Low levels of an attractive power law, bounded by tangent power laws

In the continuum in three dimensions, H = −∇² + V(r) (ħ = 1, mass ½), with V(r) = −1/r^(3/4). A level (n,ℓ) has n radial nodes and angular momentum ℓ. Bound (0,0), (0,1), (1,0), (1,1), (2,0), (1,2), (0,4), (1,3) and (3,0), with errors relative to each level's binding energy.

Bounds are rounded outwards (lower ones down, upper ones up). Errors and gaps come from the printed numbers.

Here V′ = 0.75/r^(7/4) is positive, and V″ = −1.3125/r^(11/4). If V is a convex function of h(r), each tangent c + a h lies below V and bounds every level from below, by min–max. Concavity gives upper bounds. Any contact radius t is valid. The tables round the best t, and give the tangent's a and c, the level in the potential a h, and the bound that results. Errors are measured from the middle of the node count's intervals, in the last table.

For h = −1/r, rV″ + 2V′ = 0.1875/r^(7/4) is positive, so V is convex in h. Then a = 0.75t^(1/4) and c = −0.25/t^(3/4). The Coulomb levels give E ≥ c − 0.25a²/N², with N = n + ℓ + 1. This is best where t³V′ = 0.75t^(5/4) equals 2N².
level | N | t | a | c | level of a h | lower | error
(0,0) | 1 | 2.2 | 0.9134 | −0.1384 | −0.2086 | −0.347 | 7.7%
(0,1) | 2 | 6.6 | 1.2021 | −0.06071 | −0.09032 | −0.1511 | 3.7%
(1,0) | 2 | 6.6 | 1.2021 | −0.06071 | −0.09032 | −0.152 | 14%
(1,1) | 3 | 12.7 | 1.4158 | −0.03716 | −0.05568 | −0.0929 | 8.2%
(2,0) | 3 | 12.7 | 1.4158 | −0.03716 | −0.05568 | −0.0929 | 15%
(1,2) | 4 | 20 | 1.5861 | −0.02643 | −0.03931 | −0.0658 | 5.9%
(0,4) | 5 | 29 | 1.74045 | −0.020005 | −0.030292 | −0.05030 | 1.4%
(1,3) | 5 | 29 | 1.7404 | −0.02001 | −0.03029 | −0.0503 | 4.6%
(3,0) | 4 | 20 | 1.5861 | −0.02643 | −0.03931 | −0.0658 | 16%

For h = r², rV″ − V′ = −2.0625/r^(7/4) is negative, so V is concave in h. Then a = 0.375/t^(11/4) and c = −1.375/t^(3/4). The oscillator gives E ≤ c + M√a, with M = 4n + 2ℓ + 3. This is best where t³V′ = 0.75t^(5/4) equals 0.5M².
level | M | t | a | c | level of a h | upper | error
(0,0) | 3 | 4.2 | 0.007246 | −0.4687 | 0.2554 | −0.213 | 34%
(0,1) | 5 | 9.5 | 0.0007679 | −0.2541 | 0.1386 | −0.115 | 21%
(1,0) | 7 | 16.3 | 0.0001740 | −0.1695 | 0.0923 | −0.077 | 42%
(1,1) | 9 | 24 | 0.00006004 | −0.12681 | 0.06974 | −0.0570 | 34%
(2,0) | 11 | 34 | 0.00002304 | −0.09765 | 0.05280 | −0.0448 | 44%
(1,2) | 11 | 34 | 0.00002304 | −0.09765 | 0.05280 | −0.0448 | 28%
(0,4) | 11 | 34 | 0.00002304 | −0.09765 | 0.05280 | −0.0448 | 9.6%
(1,3) | 13 | 44 | 0.000011338 | −0.08048 | 0.04377 | −0.0367 | 24%
(3,0) | 15 | 55 | 6.138×10⁻⁶ | −0.06808 | 0.03716 | −0.0309 | 45%

For h = −1/√r, rV″ + 3V′/2 = −0.1875/r^(7/4) is negative, so V is concave in h. Then a = 1.5/t^(1/4) and c = 0.5/t^(3/4). By scaling, E ≤ c + ε a^(4/3), where ε is a node-count bound for −∇² − 1/√r.
level | ε | t | a | c | level of a h | upper | error
(0,0) | −0.43804 | 2.6 | 1.1813 | 0.2442 | −0.5470 | −0.302 | 6.3%
(0,1) | −0.28661 | 7.3 | 0.91256 | 0.11258 | −0.25369 | −0.1411 | 3.1%
(1,0) | −0.2632 | 8.9 | 0.8684 | 0.0970 | −0.2181 | −0.121 | 9.4%
(1,1) | −0.2098 | 15.4 | 0.757201 | 0.06432 | −0.14480 | −0.0804 | 6.4%
(2,0) | −0.19755 | 17.8 | 0.73027 | 0.05770 | −0.12991 | −0.0722 | 10%
(1,2) | −0.17681 | 23 | 0.68495 | 0.04761 | −0.10675 | −0.0591 | 4.8%
(0,4) | −0.15917 | 30 | 0.64093 | 0.039006 | −0.087958 | −0.04895 | 1.3%
(1,3) | −0.15423 | 32 | 0.63067 | 0.03716 | −0.08341 | −0.0462 | 3.9%
(3,0) | −0.1617 | 29 | 0.6464 | 0.04001 | −0.09037 | −0.0503 | 11%

A validated node count gives the true levels. They are shown with the gap between the best bounds above and the uncertified mean radius:
level | E between | envelope gap | ⟨r⟩
(0,0) | −0.3223 and −0.3222 | 14% | 3.30
(0,1) | −0.14566 and −0.14565 | 6.9% | 8.29
(1,0) | −0.1336 and −0.1335 | 23% | 10.8
(1,1) | −0.08590 and −0.08589 | 15% | 18.3
(2,0) | −0.08065 and −0.08064 | 26% | 21.2
(1,2) | −0.06211 and −0.06210 | 11% | 27.0
(0,4) | −0.049582 and −0.049581 | 2.7% | 31.6
(1,3) | −0.04809 and −0.04808 | 8.5% | 36.7
(3,0) | −0.05658 and −0.05657 | 27% | 34.0

Of the eight steps between these levels in order of energy, the envelopes prove (0,0) < (0,1), (1,0) < (1,1) and (2,0) < (1,2). Convexity in −1/r itself (Baumgartner–Grosse–Martin) puts (1,0) above (0,1), (2,0) above (1,1) and (1,3) above (0,4), in fact by 0.012, 0.0053 and 0.0015. Concavity in r² puts (2,0) below (1,2) and (1,2) below (0,4), in fact by 0.019 and 0.013.